An infinite chain of crossed dimers of Tl, with a cell of 8.8 bohr and model ions

The chain runs along x with period a = 8.8 bohr, and each cell holds Tl at ±(0, 3.05, 0), ±(1/2, 0, 3.05), given as (x/a, y, z) with y and z in bohr. The atoms are clamped model ions, with Z = 3, r_c = 1.15 for Tl. They repel as point charges, and attract an electron by −Z[erf(2r/r_c + 2) + erf(2r/r_c − 2)]/2r. Electrons, N = 12 per cell, move in all of three-dimensional space with kinetic energy p²/2 and repulsion 1/r (atomic units). Bound the ground-state energy per cell, e, in the limit of long periodic supercells. Then do the same for a second geometry (dimerized chain), with N = 6. That chain runs along x with period a = 11.9 bohr, and each cell holds Tl at ±(0.225, 0, 0), given as (x/a, y, z) with y and z in bohr.

Bounds are rounded outwards (lower ones down, upper ones up). Gaps, percentages and bounds on energy differences come from the printed numbers.

From below. Replace the repulsion by erf(r/s)/r with s = 2.4, which is smaller and has a positive Fourier transform. Its energy then lies above its tangent at any reference charge (Onsager). Neutralize each ion by Gaussian clouds ∝ exp(−r²/w²), with the charges 1.7 (w = 2.2) + 1.3 (w = 2.3). The electrons become independent, and a cloud of charge q adds q erf(r/√(w² + s²))/r to its ion's potential, which makes it short-ranged:

r | 0.7 | 1 | 3 | 5 | 7
Tl | 0.44 | −0.069 | −0.20 | −0.019 | −0.0011

The constants per cell are −N/(s√π) = −2.821 for the electrons' self-energy, −5.106 for the clouds', and 0.430 from the leftover repulsions Σqq′ erfc(d/√(w² + w′² + s²))/d between sites at distance d. They come from these pairs, at unrounded d:

pair | d | number per cell | energy
Tl–Tl | 6.100 | 2 | 0.089
Tl–Tl | 6.162 | 8 | 0.333
Tl–Tl | 8.800 | 4 | 0.007
others | – | – | 0.0005

Neumann walls can only lower the levels, so cut space at a centred tube of cross-section 19 × 19. Outside it the potential exceeds −0.0026, so nothing there lies below the Fermi level, −0.0626. Each screened ion's potential is negative from the walls on, so adding its mirror images lowers the potential inside and makes it periodic. Those bands are certified with 4190 cosine and plane waves, where a Schur complement for the others costs 0.0015, and on 19 k-points, where concavity in k costs 0.0021. With both allowances they sum to at least −2.140, and the occupied ones, with all but the farthest waves' part of that complement, are:

band | parity | near k = 0 | sampled range | electrons | energy
1 | even in y, even in z | −0.339 | −0.339 to −0.278 | 2 | −0.637
2 | even in y, even in z | −0.135 | −0.278 to −0.135 | 2 | −0.406
3 | odd in y, even in z | −0.209 | −0.209 to −0.179 | 2 | −0.392
4 | even in y, odd in z | −0.209 | −0.209 to −0.179 | 2 | −0.392
5 | even in y, odd in z | 0.006 | −0.098 to 0.006 | 0.95 | −0.078
6 | odd in y, even in z | 0.006 | −0.098 to 0.006 | 0.95 | −0.078
7 | even in y, even in z | −0.085 | −0.085 to −0.045 | 1.26 | −0.096
8 | even in y, even in z | −0.071 | −0.071 to −0.045 | 0.84 | −0.058
The energies total −2.137. Concavity, the farthest waves and rounding take off another 0.003.

From above. Take Bloch orbitals that vanish on the walls (3729 waves, periodic parts frozen around each of 7 k-points). Confining the electric field to the tube can only raise its energy (Thomson), which bounds the electrostatics by an Ewald sum over mirror images, whose cores only repel. The freezing damps exchange at separation r by no more than a factor 1 − (r/33)², and what lies beyond is negative and dropped.

trial state | kinetic | ions and Hartree ≤ | exchange ≤ | e ≤ | time
unpolarized | 2.361 | −7.665 | −2.154 | −7.45 | 6 s

The lower bound depends on the clouds as follows, each with its own s. The sums list the three constants in the order above, and gaps are relative to the trial state's exchange energy.

clouds | s | constants + bands | e ≥ | gap to −7.45, over 2.154 | time
points (w = 0) | 3.1 | −2.184 − 6.552 + 0.074 − 1.579 | −10.25 | 130% | 6 s
3 (w = 2.2) | 2.4 | −2.821 − 5.169 + 0.400 − 2.048 | −9.64 | 102% | 6 s
1.7 (w = 2.2) + 1.3 (w = 2.3) | 2.4 | −2.821 − 5.106 + 0.430 − 2.140 | −9.64 | 102% | 5 s

At fixed clouds, s trades two losses, measured here in the best trial state: the dropped repulsion erfc(r/s)/r, mirror images included, and the energy of the density's fluctuations about its mean.

s | dropped repulsion | fluctuations | constants + bands | e ≥
1.1 | 0.182 | 4.16 | −6.155 − 6.049 + 0.142 − 0.313 | −12.38
1.7 | 0.445 | 2.15 | −3.983 − 5.643 + 0.233 − 0.850 | −10.25
2.4 | 0.909 | 1.20 | −2.821 − 5.106 + 0.430 − 2.140 | −9.64
3 | 1.43 | 0.802 | −2.257 − 4.652 + 0.700 − 3.651 | −9.86
3.6 | 2.05 | 0.570 | −1.881 − 4.233 + 1.069 − 5.404 | −10.45

The walls can also be moved in. The spreads are the electrons' uncertified rms y and z.

tube | potential outside ≥ | e ≥ (Neumann) | spread | e ≤ (Dirichlet) | spread
14 × 14 | −0.071 | −9.74 | 2.72, 2.72 | −7.31 | 2.62, 2.62
16 × 16 | −0.021 | −9.67 | 2.69, 2.69 | −7.41 | 2.68, 2.68
19 × 19 | −0.0026 | −9.64 | 2.63, 2.63 | −7.45 | 2.73, 2.73

So −9.64 ≤ e ≤ −7.45, a gap of 0.183 per electron. Per cell it is 102% of the trial exchange energy and 29% of the upper bound's size. Narrowing the tube to 14 × 14 costs 0.10 below and 0.14 above. At s = 2.4 the two losses make up 41.5% and 54.8% of the gap, and the band sum's allowances 0.2%, which leaves 3.5% for the rest.

The second chain. With s = 2.7 and the clouds 1.7 (w = 2.3) + 1.3 (w = 2.4), the pair terms include 0.129 from 1 Tl–Tl at 5.355 and 0.042 from 1 Tl–Tl at 6.545. In a tube of 12 × 12, the floor outside is −0.018 and the bands fill to −0.0806:

band | parity | near k = 0 | sampled range | electrons | energy
1 | even in y, even in z | −0.314 | −0.314 to −0.301 | 2 | −0.616
2 | even in y, even in z | −0.185 | −0.240 to −0.185 | 2 | −0.430
3 | even in y, even in z | −0.131 | −0.131 to −0.014 | 0.86 | −0.100
4 | even in y, odd in z | −0.082 | −0.082 to −0.062 | 0.57 | −0.046
5 | odd in y, even in z | −0.082 | −0.082 to −0.062 | 0.57 | −0.046
The energies total −1.238. Concavity, the farthest waves and rounding take off another 0.003.

trial state | kinetic | ions and Hartree ≤ | exchange ≤ | e ≤ | time
unpolarized | 1.218 | −3.828 | −1.039 | −3.64 | 2 s

clouds | s | constants + bands | e ≥ | gap to −3.64, over 1.039 | time
points (w = 0) | 3.5 | −0.967 − 2.902 + 0.062 − 1.150 | −4.96 | 127% | 2 s
3 (w = 2.4) | 2.7 | −1.254 − 2.342 + 0.181 − 1.287 | −4.71 | 103% | 2 s
1.7 (w = 2.3) + 1.3 (w = 2.4) | 2.7 | −1.254 − 2.376 + 0.171 − 1.241 | −4.70 | 102% | 2 s

s | dropped repulsion | fluctuations | constants + bands | e ≥
1.2 | 0.101 | 1.87 | −2.821 − 2.882 + 0.065 − 0.244 | −5.89
1.9 | 0.247 | 0.928 | −1.782 − 2.659 + 0.101 − 0.585 | −4.93
2.7 | 0.475 | 0.512 | −1.254 − 2.376 + 0.171 − 1.241 | −4.70
3.4 | 0.708 | 0.340 | −0.996 − 2.139 + 0.257 − 1.914 | −4.80
4.1 | 0.956 | 0.242 | −0.826 − 1.926 + 0.365 − 2.600 | −4.99

tube | potential outside ≥ | e ≥ (Neumann) | spread | e ≤ (Dirichlet) | spread
7 × 7 | −0.29 | −5.39 | some at the floor | −3.27 | 1.24, 1.24
10 × 10 | −0.058 | −4.74 | 1.73, 1.73 | −3.58 | 1.55, 1.62
12 × 12 | −0.018 | −4.70 | 1.72, 1.72 | −3.64 | 1.63, 1.71

So −4.70 ≤ e ≤ −3.64, a gap of 0.177 per electron. Per atom (4 in the first cell and 2 in the second), the second energy minus the first lies between −0.49 and 0.59, though the upper bounds alone differ by 0.04.